Building the Kantorovich potential of four electrons on 9 sites of a Lieb lattice

A finite lattice model has four electrons, at most one per site. The sites are A (2,0), B (0,1), C (1,1), D (2,1), E (3,1), F (0,2), G (2,2), H (2,3), J (3,3):

      A
  B C D E
  F   G
      H J

The Coulomb pair energy 100/r is rounded to w = 100, 71, 50, 45, 35, 33, 32, 28 at squared distances r² = 1, 2, 4, 5, 8, 9, 10, 13. The mean occupations are ρ = A 0.45, B 0.25, C 0.35, D 0.7, E 0.95, F 0.25, G 0.45, H 0.3, J 0.3. A plan is a mixture of configurations (lists of occupied sites) with these means, and V is the least mean repulsion of any plan. No quantum state with these occupations has less.

The pair energies are
   B   C   D   E   F   G   H   J
A 45  71 100  71  35  50  33  32
B    100  50  33 100  45  35  28
C        100  50  71  71  45  35
D            100  45 100  50  45
E                 32  71  45  50
F                     50  45  32
G                        100  71
H                            100

Given any potential u on the sites, call a configuration's repulsion minus its sum of u its net energy. If c is the lowest of the 126 net energies, averaging gives V ≥ c + Σ u_i ρ_i. Start from u = 0. The lowest configuration is AEFJ, so V ≥ c = 71 + 35 + 32 + 32 + 50 + 32 = 252.

If every lowest configuration has at most k electrons in a set S, but ρ(S) > k, raising u on S by δ gains δ(ρ(S) − k), until a fuller configuration ties. Each step scans many sets for an S with a large gain. It lists the configurations that are lowest, then one that ties with them soonest and its present net energy. A site written twice counts double, and is raised by 2δ.
1. S = ACDEG has ρ = 2.9 but gets 2 from AEFJ. ACEJ has 3 there, at 309, so δ = 57. Now u = (57, 0, 57, 57, 57, 0, 57, 0, 0), c = 138, V ≥ 303.3.
2. S = DE has ρ = 1.65 but gets 1 from ACEJ, AEFG, AEFJ. DEFJ has 2 there, at 304 − 57 − 57 = 190, so δ = 52. Now u = (57, 0, 57, 109, 109, 0, 57, 0, 0), c = 86, V ≥ 337.1.
3. S = CDG has ρ = 1.5 but gets at most 1 from ACEJ, AEFG, AEFJ, DEFJ. ACEG has 2 there, at 384 − 57 − 57 − 109 − 57 = 104, so δ = 18. Now u = (57, 0, 75, 127, 109, 0, 75, 0, 0), c = 68, V ≥ 346.1.
4. S = ADEGHJ has ρ = 3.15 but gets 3 from ACEG, ACEJ, AEFG, DEFJ. AEGJ has 4 there, at 345 − 57 − 109 − 75 = 104, so δ = 36. Now u = (93, 0, 75, 163, 145, 0, 111, 36, 36), c = −40, V ≥ 351.5.
5. S = DG has ρ = 1.15 but gets at most 1 from ACEG, ACEJ, AEFG, AEGJ, DEFJ. DEFG has 2 there, at 398 − 163 − 145 − 111 = −21, so δ = 19. Now u = (93, 0, 75, 182, 145, 0, 130, 36, 36), c = −59, V ≥ 354.35.
6. S = BCFH has ρ = 1.15 but gets at most 1 from ACEG, AEFG, AEGJ, DEFG, DEFJ. BDEH has 2 there, at 313 − 182 − 145 − 36 = −50, so δ = 9. Now u = (93, 9, 84, 182, 145, 9, 130, 45, 36), c = −68, V ≥ 355.7.
7. S = ABCDFGHJ has ρ = 3.05 but gets 3 from ACEG, AEFG, BDEH, DEFG, DEFJ. ADGJ has 4 there, at 398 − 93 − 182 − 130 − 36 = −43, so δ = 25. Now u = (118, 34, 109, 207, 145, 34, 155, 70, 61), c = −143, V ≥ 356.95.
8. S = ADE has ρ = 2.1 but gets 2 from ACEG, ADGJ, AEFG, BDEH, DEFG, DEFJ. ADEH has 3 there, at 399 − 118 − 207 − 145 − 70 = −141, so δ = 2. Now u = (120, 34, 109, 209, 147, 34, 155, 70, 61), c = −147, V ≥ 357.15.
9. S = CD has ρ = 1.05 but gets at most 1 from ACEG, ADEH, ADGJ, AEFG, BDEH, DEFG, DEFJ. CDEJ has 2 there, at 380 − 109 − 209 − 147 − 61 = −146, so δ = 1. Now u = (120, 34, 110, 210, 147, 34, 155, 70, 61), c = −148, V ≥ 357.2.
10. S = ABDEEGJ has ρ = 4.05 but gets 4 from ACEG, ADEH, ADGJ, BDEH, CDEJ, DEFG, DEFJ. BDEG has 5 there, at 399 − 34 − 210 − 147 − 155 = −147, so δ = 1. Now u = (121, 35, 110, 211, 149, 34, 156, 70, 62), c = −152, V ≥ 357.25.

The lowest configurations can now be mixed into ρ, and such a plan attains the bound:
probability | configuration | repulsion | sum of u
0.3 | ACEG | 71 + 71 + 50 + 50 + 71 + 71 = 384 | 536
0.2 | BDEH | 50 + 33 + 35 + 100 + 50 + 45 = 313 | 465
0.2 | DEFJ | 100 + 45 + 45 + 32 + 50 + 32 = 304 | 456
0.1 | ADEH | 100 + 71 + 33 + 100 + 50 + 45 = 399 | 551
0.05 | ADGJ | 100 + 50 + 32 + 100 + 45 + 71 = 398 | 550
0.05 | BDEG | 50 + 33 + 45 + 100 + 100 + 71 = 399 | 551
0.05 | CDEJ | 100 + 50 + 35 + 100 + 45 + 50 = 380 | 532
0.05 | DEFG | 100 + 45 + 100 + 32 + 71 + 50 = 398 | 550
Hence V = 0.3·384 + 0.2·313 + 0.2·304 + 0.1·399 + 0.05·398 + 0.05·399 + 0.05·380 + 0.05·398 = 357.25, which is 86.32 below the mean field, Σ_{i<j} w_ij ρ_i ρ_j ≈ 443.57. Relative to that 86.32, the gap was 122% initially, 23% after step 2, 3.4% after step 5, 0.12% after step 8 and 0.058% after step 9.

Since c doesn't depend on ρ, the same u is a tangent bound for every other density:
charge moved | tangent bound | exact | an optimal plan
0.1 from H to F | 357.25 − 0.1·36 = 353.65 | 355.15 | 0.3 ACEG + 0.25 DEFJ + 0.15 BDEH + 0.1 BDEG + 0.05 ADEF + 0.05 ADEH + 0.05 ADFG + 0.05 CDEJ
0.15 from J to F | 357.25 − 0.15·28 = 353.05 | 355.65 | 0.3 ACEG + 0.25 BDEH + 0.15 DEFJ + 0.1 ADEF + 0.1 DEFG + 0.05 ADFG + 0.05 CDEH
0.25 from C to J | 357.25 − 0.25·48 = 345.25 | 347.5 | 0.25 AEGJ + 0.2 BDEH + 0.2 DEFJ + 0.1 ADEH + 0.05 ACEG + 0.05 ADGJ + 0.05 BDEG + 0.05 CDEJ + 0.05 DEFG
0.35 from C to B | 357.25 − 0.35·75 = 331 | 331.8 | 0.25 AEFG + 0.25 BDEJ + 0.2 BDEH + 0.1 ADEH + 0.1 BDEG + 0.05 ABEG + 0.05 ADGJ